Pairing of 32 active neutrons in the orbits below ²⁰⁸Pb: quasi-spin bounds

Above a frozen core, the model keeps six levels (h9/2, f7/2, i13/2, p3/2, f5/2, p1/2) at ε = 0, 1.1, 1.8, 2.5, 2.8, 3.4 MeV, with room for 5, 4, 7, 2, 3, 1 time-reversed pairs. Of the 32 neutrons, one in p3/2 and one in f5/2 stay unpaired (seniority 2), and their fixed energy 5.3 is left out. With p_j pairs in level j, and S₊ = Σ S_j₊ creating a pair in any state,
H = 2.2 p₂ + 3.6 p₃ + 5 p₄ + 5.6 p₅ + 6.8 p₆ − G S₊S₋, G = 0.4 MeV.
Bound the lowest energy E in this sector.

Bounds are rounded outwards (lower ones down, upper ones up), and the terms that go into them to the safe side. Gaps come from the printed numbers, unless stated otherwise.

Blocking leaves Ω = 5, 4, 7, 1, 2, 1 places for 15 pairs. The levels are quasi-spins 5/2, 2, 7/2, 1/2, 1, 1/2, with S_j₊S_j₋ = p_j(Ω_j − p_j + 1). The Fermi sea p = (5, 4, 6, 0, 0, 0) gives E ≤ 30.4 − 0.4·(5·1 + 4·1 + 6·2) = 22. The total quasi-spin is ≤ 10, so its Casimir gives S₊S₋ ≤ 15·6 = 90 and E ≥ 30.4 − 0.4·90 = −5.6. The state φ that attains 90 fills each level to 3/4, and has energy (3/4)·57 − 36 ≤ 6.75.

Pair vibrations (RPA). Close the lowest three levels, with 16 pairs and energy 34. Let b = S_j₋/√Ω_j above and S_j₊/√Ω_j below. Then b†b is at most the number of excitations and [b, b†] ≤ 1, so Bogoliubov's sum of squares for true bosons, if stable, still bounds H from below. Give the bosons the coupling 0.067, and bound the other 0.333 of G by the Casimir. The modes solve
5/z + 4/(z − 2.2) + 7/(z − 3.6) + 1/(5 − z) + 2/(5.6 − z) + 1/(6.8 − z) = 1/0.067.
At z = 4.489 the left side is at most 1.11384 + 1.74749 + 7.87402 + 1.95695 + 1.80019 + 0.43272 < 1/0.067, so this chemical potential is stable, and the roots below that are ≤ 0.273, 2.428 and 4.489. Their shifts from the closed levels give the zero-point energy, and the missing pair counts at the chemical potential, so E ≥ 34 − 4.489 − (0.273 − 0) − (2.428 − 2.2) − (4.489 − 3.6) − 0.333·90 ≥ −1.85.

Schur complement. The state φ draws 15 of 20 places without replacement, so its energy variance is (15·5/19)·[244.04/20 − (57/20)²] ≤ 16.104. Orthogonal to φ the quasi-spin is ≤ 9, so S₊S₋ ≤ 14·5 and H ≥ 30.4 − 0.4·70 = 2.4. The lower root of (6.75 − E)(2.4 − E) = 16.104 gives E ≥ 0.01.

Two-level pieces. Write H as a sum of five pieces, each with one step of the spectrum and a share of G, so that E is at least the sum of their minima. With q pairs above level k, a piece is tridiagonal in q, for two quasi-spins that Perron–Frobenius makes maximal.
k | piece | quasi-spins | q | lowest ≥
1 | 2.2 q − 0.104 S₊S₋ | 5/2, 15/2 | 10 to 15 | 14.168
2 | 1.4 q − 0.104 S₊S₋ | 9/2, 11/2 | 6 to 11 | 1.334
3 | 1.4 q − 0.108 S₊S₋ | 8, 2 | 0 to 4 | −6.208
4 | 0.6 q − 0.04 S₊S₋ | 17/2, 3/2 | 0 to 3 | −2.537
5 | 1.2 q − 0.044 S₊S₋ | 19/2, 1/2 | 0 to 1 | −3.459
Piece 3 has diagonal (−3.24, −3.568, −3.464, −2.928, −1.96) and off-diagonal −0.108·(√120, √252, √312, √240). Shifted by 6.208, its pivots are 2.97, 2.17, 1.39, 0.659, 0.00026 > 0.
Piece 4 has diagonal (−1.8, −1.76, −1.56, −1.2) and off-diagonal −0.04·(√135, √224, √195). Shifted by 2.537, its pivots are 0.737, 0.484, 0.236, 0.017 > 0.
Piece 5 has diagonal (−3.3, −2.54) and off-diagonal −0.044·(√75). Shifted by 3.459, its pivots are 0.159, 0.0058 > 0.
Summing all five, E ≥ 3.29.

Barta. No off-diagonal element of H is positive, so E is at least the least local energy Hψ/ψ of any ψ > 0. With the amplitude Π x_j^p_j on each placement of the 15 pairs, Hψ/ψ = Σ 2ε_j p_j − G[15 + (Σ p_j/x_j)(Σ (Ω_j − p_j) x_j)]. For x = 1, 0.807, 0.682, 0.549, 0.505, 0.43, the five lowest of the 126 fillings p and the highest are
(5, 0, 6, 1, 2, 1): 44.6 − 0.4·(15 + 21.9052·3.91) ≥ 4.340
(0, 4, 7, 1, 2, 1): 57 − 0.4·(15 + 23.3281·5) ≥ 4.343
(5, 4, 2, 1, 2, 1): 39 − 0.4·(15 + 20.9967·3.41) ≥ 4.360
(5, 4, 3, 1, 2, 0): 35.8 − 0.4·(15 + 20.1374·3.158) ≥ 4.362
(5, 4, 6, 0, 0, 0): 30.4 − 0.4·(15 + 18.7543·2.671) ≥ 4.362
(3, 4, 7, 0, 0, 1): 40.8 − 0.4·(15 + 20.5462·3.559) ≥ 5.550
So E ≥ 4.340.

The projected BCS state (S₁₊ + 0.79 S₂₊ + 0.66 S₃₊ + 0.54 S₄₊ + 0.5 S₅₊ + 0.42 S₆₊)¹⁵|blocked⟩/15! has a squared norm of about 1.07, the t¹⁵ coefficient of (1 + t)⁵ (1 + 0.6241 t)⁴ (1 + 0.4356 t)⁷ (1 + 0.2916 t) (1 + 0.25 t)² (1 + 0.1764 t). It has ⟨p⟩ ≈ 4.33, 3.20, 5.12, 0.640, 1.20, 0.509 and, from unrounded values, Σ 2ε_j⟨p_j⟩ ≤ 38.85588 and ⟨S₊S₋⟩ ≥ 85.2212, so E ≤ 38.85588 − 0.4·85.2212 ≤ 4.7674. Barta's least and greatest local energies Hψ/ψ for a converged ψ > 0 (126 components, 20 ms) give 4.7661 ≤ E ≤ 4.7662, with ⟨p⟩ ≈ 4.34, 3.19, 5.12, 0.644, 1.20, 0.506. That upper bound is a gain of 17.2338 MeV on the sea, of which this projected state misses 0.0070%.

The column G = 0.4 gives the gap from each lower bound above to 4.7662, as a share of that gain. The other two use their own gains, and retuned, unrounded bounds.
method | G = 0.1 | G = 0.4 | G = 1.6 | time
Casimir | 549% | 60% | 12% | <1 ms
bosons | 196% | 38% | 8.2% | 0.2 s
Schur | 490% | 28% | 0.29% | <1 ms
two-level pieces | 132% | 8.6% | 0.40% | 90 ms
Barta | 54% | 2.5% | 0.12% | 40 ms